Classical Heisenberg spins on the fcc lattice, with J₁, J₂, J₃ and J₅

The infinite fcc lattice consists of the integer points (x, y, z) with x + y + z even, with metric R² = x² + y² + z². Each site has a classical unit vector S in three dimensions, and H = Σ J Sᵢ·Sⱼ, counting each pair once, with couplings labelled by symmetry class.

class | R² | example | pairs per site
1 | 2 | (0,0,0) to (1,1,0) | 6
2 | 4 | (0,0,0) to (2,0,0) | 3
3 | 6 | (0,0,0) to (2,1,1) | 12
5 | 10 | (0,0,0) to (3,1,0) | 12

Bound the ground-state energy per site, E₀, for (J₁, J₂, J₃, J₅) = (−12, −6, 3, −1), (3, 1, 3, 1), (6, 3, −2, −1) and (10, 8, 6, 1).

Decimal bounds are rounded outwards (lower ones down, upper ones up). Gaps come from the printed bounds.

The Luttinger–Tisza method relaxes |S| = 1 on every site to ⟨|S|²⟩ = 1 on average. The energy is then a quadratic form in Fourier modes, so E₀ ≥ min λ(k), where λ is Λ = ½ Σ J e^(ik·r), summed over the separations r. Here k·r = ux + vy + wz.
Λ = 2J₁(cos u cos v + cos u cos w + cos v cos w) + J₂(cos 2u + cos 2v + cos 2w) + 4J₃(cos 2u cos v cos w + cos u cos 2v cos w + cos u cos v cos 2w) + 2J₅(cos 3u cos v + cos 3u cos w + cos u cos 3v + cos u cos 3w + cos 3v cos w + cos v cos 3w)

Symmetric points of the zone give:
k₁ = (0°, 0°, 0°): 6J₁ + 3J₂ + 12J₃ + 12J₅
k₂ = (180°, 0°, 0°): 3J₂ − 2J₁ − 4J₃ − 4J₅
k₃ = (180°, 90°, 0°): J₂ + 4J₃ − 2J₁ − 4J₅
k₄ = (90°, 90°, 90°): −3J₂

For (−12, −6, 3, −1), in terms of each class's mean C = ⟨Sᵢ·Sⱼ⟩, the energy per site is E = −72C₁ − 18C₂ + 36C₃ − 12C₅ ≥ −138. A squared sum of the spins a, b, c, … of a cluster is never negative, and averaging it over the cluster's symmetry images constrains these means. Brackets give the classes of its pairs. Elaborate squares can do better than simple ones, but are listed only where they match the best bound from λ.
On the triangle a (0,0,0), b (1,1,0), c (−1,0,1) [ab, ac in class 1; bc in 3], ⟨|2a − b − c|²⟩ = 6 − 8C₁ + 2C₃, so L₁ = 3 − 4C₁ + C₃ ≥ 0.
On the rectangle a (0,0,0), b (2,0,0), c (0,1,1), d (2,1,1) [ac, bd in 1; ab, cd in 2; ad, bc in 3], ⟨|a − b − c + d|²⟩ = 4 − 4C₁ − 4C₂ + 4C₃, so L₂ = 1 − C₁ − C₂ + C₃ ≥ 0.
On a (0,0,0), b (1,1,0), c (3,1,0), d (0,2,0) [ab, bd in 1; ad, bc in 2; ac, cd in 5], ⟨|b + c − a − d|²⟩ = 4 − 4C₁ + 4C₂ − 4C₅, so L₃ = 1 − C₁ + C₂ − C₅ ≥ 0. So E + 66 = 6L₁ + 30L₂ + 12L₃ + 6(1 − C₁) ≥ 0.
In floating point, λ = −66, −2, 34, 18 at the symmetric points. The least found is −66, at k₁.
Collinear spins at azimuth k·r on the site at r, with k = (0°, 0°, 0°), all at polar angle 90° (as whenever none is given), have C = (1, 1, 1, 1) and E = −66. So E₀ = −66. Relative to the size of the upper bound, the gaps were 109% (bonds) and 0 (squares).

For (3, 1, 3, 1), E = 18C₁ + 3C₂ + 36C₃ + 12C₅ ≥ −69.
On the tetrahedron a (1,−1,0), b (0,2,0), c (−1,0,1), d (2,1,1) [ac, ad, bc, bd in 3; ab, cd in 5], ⟨|a + b + c + d|²⟩ = 4 + 8C₃ + 4C₅, so L₄ = 1 + 2C₃ + C₅ ≥ 0.
On the tetrahedron a (0,0,0), b (1,1,0), c (0,−1,1), d (3,0,1) [ab, ac in 1; bc, bd in 3; ad, cd in 5], ⟨|a + b + c + d|²⟩ = 4 + 4C₁ + 4C₃ + 4C₅, so L₅ = 1 + C₁ + C₃ + C₅ ≥ 0.
On a (−1,0,−1), b (1,−1,0), c (0,0,0), d (2,0,0), e (1,1,0), f (0,1,1) [ac, bc, bd, ce, cf, de, ef in 1; be, cd in 2; ab, ae, af, bf, df in 3; ad in 5], ⟨|2a + b + c + d + e + 2f|²⟩ = 12 + 20C₁ + 4C₂ + 24C₃ + 4C₅, so L₆ = 3 + 5C₁ + C₂ + 6C₃ + C₅ ≥ 0. So E + 19 = (22/3)L₄ + (4/3)L₅ + (10/3)L₆ + (1/3)(1 − C₂) ≥ 0.
Here λ = 69, −19, 3, −3 at the symmetric points. The least found is −19, at k₂.
Collinear spins with k = (180°, 0°, 0°) have C = (−1/3, 1, −1/3, −1/3) and E = −19. So E₀ = −19. The gaps were 263% (bonds) and 0 (squares). The lower bound used only ⟨|S|²⟩ = 1, so it holds for every mode. The uniform mode has eigenvalue 69, so at magnetization M, E ≥ −19 + 88M², and a field h ≥ 176, which adds −hM, saturates the spins.

For (6, 3, −2, −1), E = 36C₁ + 9C₂ − 24C₃ − 12C₅ ≥ −81.
On a (−2,0,0), b (0,0,0), c (1,1,0), d (1,0,1), e (0,1,1) [bc, bd, be, cd, ce, de in 1; ab in 2; ae in 3; ac, ad in 5], L₇ = ⟨|b + c + d + e − a|²⟩ = 5 + 12C₁ − 2C₂ − 2C₃ − 4C₅ ≥ 0.
On the regular octahedron a (1,0,−1), b (1,−1,0), c (0,0,0), d (2,0,0), e (1,1,0), f (1,0,1) [ab, ac, ad, ae, bc, bd, bf, ce, cf, de, df, ef in 1; af, be, cd in 2], ⟨|a + b + c + d + e + f|²⟩ = 6 + 24C₁ + 6C₂, so L₈ = 1 + 4C₁ + C₂ ≥ 0.
On the tetrahedron a (0,−1,−1), b (2,0,0), c (1,1,0), d (1,0,1) [bc, bd, cd in 1; ab, ac, ad in 3], ⟨|b + c + d − a|²⟩ = 4 + 6C₁ − 6C₃, so L₉ = 2 + 3C₁ − 3C₃ ≥ 0.
On a (3,0,−1), b (1,−1,0), c (0,0,0), d (1,1,0), e (3,0,1) [bc, cd in 1; ae, bd in 2; ab, ad, be, de in 3; ac, ce in 5], L₁₀ = ⟨|b + c + d − a − e|²⟩ = 5 + 4C₁ + 4C₂ − 8C₃ − 4C₅ ≥ 0. So E + 408/19 = (18/19)L₇ + (51/19)L₈ + (36/19)L₉ + (39/19)L₁₀ ≥ 0.
Here λ = 9, 9, −13, −9 at the symmetric points. The least found is −15.2965, at k = (116°, 116°, 20.2°). A grid of N steps along each reciprocal period misses at most B(2π/N)²/8, where B sums bounds on Λ's second derivatives in those phases. With B = 279, the grids N = 8, 64, 8192 (refined only where needed, in interval arithmetic) have the least λ = −15.0919, −15.2869, −15.29647, and so prove E₀ ≥ −36.7, −15.63, −15.2965, in 8 s.
Coplanar spins with k = (116°, 116°, 20.2°) have C = (−0.210216, −0.156595, 0.217640, 0.091332) and E ≤ −15.2964. So −15.2965 ≤ E₀ ≤ −15.2964. The gaps were 430% (bonds), 40% (squares) and 0.00065% (Luttinger–Tisza, all from the grid and rounding).

For (10, 8, 6, 1), E = 60C₁ + 24C₂ + 72C₃ + 12C₅ ≥ −168.
On the sites of L₆, ⟨|a + b + c + d + e + f|²⟩ = 6 + 14C₁ + 4C₂ + 10C₃ + 2C₅, so L₁₁ = 3 + 7C₁ + 2C₂ + 5C₃ + C₅ ≥ 0.
On a (0,0,0), b (3,1,0), c (0,2,0), d (1,0,1), e (0,1,1) [ad, ae, ce, de in 1; ac in 2; bd, cd in 3; ab, bc, be in 5], ⟨|a + 2b + c + d + e|²⟩ = 8 + 8C₁ + 2C₂ + 6C₃ + 12C₅, so L₁₂ = 4 + 4C₁ + C₂ + 3C₃ + 6C₅ ≥ 0.
On a (0,0,0), b (2,0,0), c (1,1,0), d (0,−1,1), e (2,−1,1), f (1,1,2) [ac, ad, bc, be in 1; ab, cf, de in 2; ae, af, bd, bf, cd, ce, df, ef in 3], ⟨|a + b + c + d + e + f|²⟩ = 6 + 8C₁ + 6C₂ + 16C₃, so L₁₃ = 3 + 4C₁ + 3C₂ + 8C₃ ≥ 0. So E + 4752/133 = (96/19)L₄ + (852/133)L₁₁ + (12/133)L₁₂ + (492/133)L₁₃ ≥ 0.
Here λ = 168, −24, 8, −24 at the symmetric points. The least found is −24, at k₂ and k₄. With B = 576, the grids N = 8, 64, 8192 each have the least λ = −24, and so prove E₀ ≥ −68.5, −24.70, −24.0001, in 3 s.
Collinear spins with k = (90°, 90°, 90°) have C = (0, −1, 0, 0) and E = −24. So −24.0001 ≤ E₀ ≤ −24. The gaps were 600% (bonds), 49% (squares) and 0.00042% (Luttinger–Tisza, all from the grid and rounding).